Replacing the long-range repulsion in a C₁₀H₁₀ non-Kekulé diradical with one square by a short-range lower bound

The molecule is C₁₀H₁₀, with the SMILES [CH2]C=C1C(=C)C(C=C)=C1[CH2]. Its 10 carbons, numbered in that order, have one π orbital each, and the 10 bonds are 1–2–3–4–5, 6–7–8, 9–10, 3–9, 4–6 and 6–9. The Hamiltonian is H = −t Σ hᵢⱼ + U Σ nᵢ↑nᵢ↓ + Σ Vᵢⱼ(nᵢ − 1)(nⱼ − 1), where hᵢⱼ = Σσ (c†ᵢσ cⱼσ + h.c.) hops along a bond. Here t = 2.4 eV and U = 11.26 eV. The geometry is idealized as flat, with bonds of 1.4 Å, regular rings, radial bonds from the rings and 120° angles in the chains; 1–2–3–4 and 9–6–7–8 are trans. The last sum has each pair of atoms once. At r Å apart, Vᵢⱼ is Ohno's form U/√(1 + (Ur/14.4)²) rounded to 0.01 eV, which at the shortest distances gives 7.59 eV at 1.40 Å, 6.11 eV at 1.98 Å and 5.25 eV at 2.425 Å.

E₀ is the lowest energy of this finite Pariser–Parr–Pople model with 10 π electrons. How much of the repulsion can a short-range model keep, while staying below it as an operator?

Bounds are rounded outwards (lower ones down, upper ones up), and the uniform repulsion W is rounded down. Errors come from the printed numbers.

Up to one-body terms the repulsion is ½Σᵢⱼ Vᵢⱼnᵢnⱼ, with Vᵢᵢ = U. Its rows for inequivalent atoms are:
atom 1: 11.26, 7.59, 5.25, 3.60, 2.93, 3.24, 2.50, 2.13, 4.30, 4.06
atom 2: 7.59, 11.26, 7.59, 4.99, 3.98, 3.98, 2.91, 2.50, 4.99, 3.98
atom 3: 5.25, 7.59, 11.26, 7.59, 4.99, 6.11, 3.98, 3.24, 7.59, 4.99
atom 4: 3.60, 4.99, 7.59, 11.26, 7.59, 7.59, 4.99, 4.30, 6.11, 3.98
atom 5: 2.93, 3.98, 4.99, 7.59, 11.26, 4.99, 3.98, 4.06, 3.98, 2.91

Put xᵢ = nᵢ − 1, so that Σxᵢ = 0; all eigenvalues below are on such neutral vectors. If V − W is positive semidefinite on them, dropping ½x·(V − W)x can only lower the energy. This is Onsager's argument, and it leaves the repulsion W and a one-body potential. The simpler model's ground state, tried in the full H, also gives an upper bound. A uniform on-site W can be as large as V's least eigenvalue, 1.609 eV, whose charge pattern is (0.06, −0.22, 0.47, −0.46, 0.14, 0.47, −0.22, 0.06, −0.46, 0.14). With W = 1.6 eV, the dropped term's mean in H's numerical ground state is spread over V's eigenvectors as follows.

eigenvalue v | ⟨x²⟩ along it | ½(v − 1.6)⟨x²⟩
1.609 | 0.6140 | 0.003
2.409 | 0.5665 | 0.229
2.801 | 0.5603 | 0.336
3.272 | 0.5662 | 0.473
4.686 | 0.3650 | 0.563
6.427 | 0.2827 | 0.682
9.983 | 0.1329 | 0.557
10.699 | 0.1261 | 0.574
15.535 | 0.0597 | 0.416

A small semidefinite program then chooses, for each of three ranges, a W that is positive semidefinite on neutral vectors and makes that mean nearly least, and V − W ⪰ 0 is checked exactly after rounding. The table has one entry of each symmetry class where some W isn't 0.

atom or pair | V | W on-site | W up to one bond | W up to two bonds
1 | 11.26 | 4.41 | 6.32 | 7.59
2 | 11.26 | 1.57 | 5.29 | 6.82
3 | 11.26 | 1.72 | 3.28 | 6.25
4 | 11.26 | 0.96 | 4.33 | 5.40
5 | 11.26 | 4.59 | 6.24 | 5.55
1–2 | 7.59 | 0 | 2.52 | 3.82
2–3 | 7.59 | 0 | 1.24 | 3.11
3–4 | 7.59 | 0 | 0.86 | 2.69
3–9 | 7.59 | 0 | 0.86 | 2.35
4–5 | 7.59 | 0 | 2.31 | 1.94
1–3 | 5.25 | 0 | 0 | 1.37
2–4 | 4.99 | 0 | 0 | 0.50
2–9 | 4.99 | 0 | 0 | 0.47
3–5 | 4.99 | 0 | 0 | 0.74
3–6 | 6.11 | 0 | 0 | 1.39
3–10 | 4.99 | 0 | 0 | 0.20
4–9 | 6.11 | 0 | 0 | 1.27

Each interacting model's energy is certified by Barta's inequality in Lieb's cone of spin-reflection-positive states, in about 0.2 s. The best determinant found, with Sᶻ = 1, gives −18.875 eV, which is 1.117 eV above the last row's upper bound. Errors are measured from that bound, as shares of this correlation energy.

W | largest eigenvalue of V − W | dropped term's mean in H's state | Σ⟨nᵢ↑nᵢ↓⟩ in the simpler model | E₀ ≥ | E₀ ≤ | lower bound's error
none (Hartree) | 15.54 | 6.453 | degenerate | −28.146 | – | 730%
uniform on-site | 13.94 | 3.833 | 2.07 | −24.621 | −18.940 | 414%
on-site | 12.83 | 2.477 | 1.87 | −22.932 | −19.384 | 263%
up to one bond | 7.43 | 1.107 | 1.75 | −21.190 | −19.887 | 107%
up to two bonds | 4.74 | 0.527 | 1.70 | −20.557 | −19.948 | 51%
all of V | 0.00 | 0.000 | 1.64 | −19.993 | −19.992 | –

Cutting V off in the fluctuations x, while keeping the one-body potential, isn't safe. Taking U alone or U and the bonds' Vᵢⱼ as W leaves least eigenvalues of −9.65 and −10.23 eV in V − W, and gives energies of about −11.666 and −24.483 eV, the first of which is above E₀.